Coupled CH₃ and CD₃ tops in thioacetone

In thioacetone (SMILES CC(C)=S), top 1 is a CH₃ on C and top 2 a CD₃ on C. Let φᵢ be top i's angle from the potential's minimum, right-handed about the bond that points out to it. With pᵢ = −i∂/∂φᵢ, yᵢ = 1 − cos 3φᵢ and sᵢ = sin 3φᵢ, the model on the torus is, in cm⁻¹,

H = 5.41p₁² + 2.83p₂² − 0.11p₁p₂ + 218y₁ + 218y₂ + 87y₁y₂ − 87s₁s₂.

The potential was fitted to MP2/def2-TZVP energies of relaxed structures (rms error 8 cm⁻¹), and the kinetic terms come from the moments of inertia; the rounded numbers define H. Each pᵢ is conserved modulo 3. Let E(σ₁,σ₂) be the lowest level with pᵢ ≡ σᵢ, and bound E(0,0), E(1,0), E(0,1), E(1,1) and E(1,−1) well enough to order them. All claims are about this model, not about experiment.

Bounds, including derived ones and the separated tops' levels, are rounded outwards (lower ones down, upper ones up), unless marked ≈. The percentage comes from the printed numbers.

First separate the tops, using −0.11p₁p₂ ≥ −0.055(p₁² + p₂²), 87y₁y₂ ≥ 0 and −87s₁s₂ ≥ −43.5(s₁² + s₂²). Then H ≥ h₁ + h₂, with h₁ = 5.355p₁² + 218y₁ − 43.5s₁² and h₂ = 2.775p₂² + 218y₂ − 43.5s₂². Plane waves with a bounded tail give their two lowest levels from below: h₁ has 57.606 and 173.516 for σ = 0, and 57.616 and 173.267 for σ = ±1; h₂ has 41.363 and 124.947 for σ = 0, and 41.363 and 124.944 for σ = ±1. The sum of the two tops' lowest levels bounds a sector's lowest level. The smaller sum with one top excited, β, bounds its next level.

sector | separable bound | β
(0,0) | 98.969 | 182.553
(1,0) | 98.979 | 182.563
(0,1) | 98.969 | 182.55
(1,1) | 98.979 | 182.56
(1,−1) | 98.979 | 182.56

Against the upper bound E(0,0) ≤ 121.002289 found below, this is 22.0 too low (18% of E(0,0), in 400 ms), whereas the product state closest to the last Ritz vector below gives E(0,0) ≤ 122.5, 1.5 higher. Switching on one coupling at a time (uncertified), −0.11p₁p₂ moves the level by −0.0028 and leaves a slack of 0.82; 87y₁y₂ moves the level by 1.7 and leaves a slack of 1.7; −87s₁s₂ moves the level by −1.7 and leaves a slack of 19.

In waves with pᵢ = σᵢ + 3kᵢ, the diagonal is the kinetic energy plus 523, and the elements for a step in (p₁, p₂) are −152.5 for ±(3, 0), −152.5 for ±(0, 3) and 43.5 for ±(3, 3). Keep |kᵢ| ≤ M. The Ritz vector's mean and variance, evaluated exactly, go into Temple's inequality with β. In the table it first beats the separable bound at M = 3, where it is 121.240 − 144.79/(182.553 − 121.240) ≈ 118.88 for E(0,0). Differences between sectors are taken before the levels' bounds are rounded.

M | E(0,0) | E(1,0) − E(0,0) | E(0,1) − E(0,0) | E(1,1) − E(1,−1) | time
1 | [−846, 169] | [−1333, 1018] | [−1204, 1017] | [−1660, 1693] | 8 ms
2 | [92, 126] | [−37, 34] | [−36, 35] | [−41, 41] | 20 ms
3 | [118.8, 121.3] | [−2.7, 2.4] | [−3.0, 2.5] | [−3.5, 3.5] | 30 ms
4 | [120.918, 121.009] | [−0.10, 0.10] | [−0.15, 0.10] | [−0.16, 0.16] | 50 ms
5 | [121.0005, 121.0024] | [0.0039, 0.0078] | [−0.0036, 0.0021] | [−0.0039, 0.0039] | 70 ms
6 | [121.002268, 121.002290] | [0.005899, 0.005944] | [−0.5×10⁻⁵, 6.9×10⁻⁵] | [−6×10⁻⁵, 6×10⁻⁵] | 100 ms
7 | [121.002288, 121.002289] | [0.0059213, 0.0059217] | [4.556×10⁻⁵, 4.616×10⁻⁵] | [−4.4×10⁻⁷, 4.3×10⁻⁷] | 200 ms
8 | [121.002288, 121.002289] | [0.0059215, 0.0059216] | [4.5985×10⁻⁵, 4.5989×10⁻⁵] | [−5.9×10⁻⁹, −1.2×10⁻⁹] | 200 ms
9 | [121.002288, 121.002289] | [0.0059215, 0.0059216] | [4.5988×10⁻⁵, 4.5989×10⁻⁵] | [−3.532×10⁻⁹, −3.515×10⁻⁹] | 300 ms
10 | [121.002288, 121.002289] | [0.0059215, 0.0059216] | [4.5988×10⁻⁵, 4.5989×10⁻⁵] | [−3.5235×10⁻⁹, −3.5234×10⁻⁹] | 300 ms

The sign of E(1,0) − E(0,0) is fixed at M = 5, the sign of E(0,1) − E(0,0) is fixed at M = 7 and the sign of E(1,1) − E(1,−1) is fixed at M = 8. The last row's bounds also put E(1,0) − E(0,1) in [0.0058755, 0.0058756] and E(1,1) − E(1,0) in [4.5994×10⁻⁵, 4.5995×10⁻⁵], so the order in thioacetone is E(0,0) < E(0,1) < E(1,0) < E(1,1) < E(1,−1). The splitting E(1,0) − E(0,0) is 177.52 to 177.53 MHz. For independent tops the splittings would add; here the mean of E(1,±1) departs from that by an amount in [7.99×10⁻⁹, 8.00×10⁻⁹]. Alone, and uncertified, −0.11p₁p₂ would make E(1,1) − E(1,−1) equal to −2.3×10⁻⁹, and −87s₁s₂ to 8.7×10⁻¹⁰.

Gaps and ratios use the printed bounds unless stated. Intermediate decimals and uncertified values are each rounded from full precision. The conclusions use the row M = 10.